Quantum Max Cut on a graph with 5 vertices and 7 edges, with weights

On 5 qubits, hᵢⱼ = (1 − SWAPᵢⱼ)/2 projects on a singlet. Bound the top eigenvalue λ of Σ w hᵢⱼ over the 7 edges:
w = 3 on 2–4
w = 2 on 1–2, 1–4, 2–3, 2–5, 3–4, 4–5

Bounds are rounded outwards (lower ones down, upper ones up). Percentages come from the printed bounds, and the share of λ that the matching achieves is rounded down.

Any state's score bounds λ from below. A maximum cut, {1,3,5} | {2,4}, misses 2–4, and scores 12/2 as a product state. Singlets on the matching 1–2, 4–5 leave 1/4 on the other edges, and score 4 + 11/4 = 6.75.

From above, a star of d edges has Σh ≤ (d+1)/2, so the positive parts of 2⟨h⟩ − 1 form a fractional matching. Its dual, yᵢ + yⱼ ≥ w with y = 2 on {2,4} (0 elsewhere), gives λ ≤ (15 + 4)/2 = 9.5.

Squares of Hermitian operators are nonnegative, and expand by h² = h and {hᵢⱼ, hᵢₖ} = (hᵢⱼ + hᵢₖ − hⱼₖ)/2. Images are under the 12 symmetries generated by (3 5), (2 4) and (1 3).
  (2 − (h₁₂ + h₂₃ + h₂₄ + h₂₅))² = 4 − 1.5(h₁₂ + h₂₃ + h₂₄ + h₂₅) − 0.5(h₁₃ + h₁₄ + h₁₅ + h₃₄ + h₃₅ + h₄₅), weight 1, 2 images
The weighted sum is ≥ 0, with constant 2×4 = 8. Dropping non-edges, each coefficient of −h should reach w:
  1–2, 1–4, 2–3, 2–5, 3–4, 4–5: 1.5 + 0.5 = 2
  2–4: 2×1.5 = 3
So λ ≤ 8.

An eigenstate of total spin 1/2 attains this, so λ = 8 exactly, and the stars are 19% off. At level k of a hierarchy, a semidefinite program finds the best sum of squares of degree-k polynomials in Paulis or swaps:
  Pauli level 1 (3 moments): λ ≤ 10.5001, 31% off
  swap level 1 (6 moments): λ ≤ 8.00001, <0.001% off

Total spin 5/2 scores 0. For each lower total spin S, the top eigenvalue, and its bound from swap level 1 with ⟨hS²⟩ = S(S+1)⟨h⟩ imposed:
  S = 3/2, irrep [4,1], dimension 5 − 1 = 4: 6; bound 6.001
  S = 1/2, irrep [3,2], dimension 10 − 5 = 5: 8; bound 8.001
Only S = 1/2 has a bound reaching λ.

By the printed squares alone, the matching achieves 6.75/8 ≥ 84.3% of λ.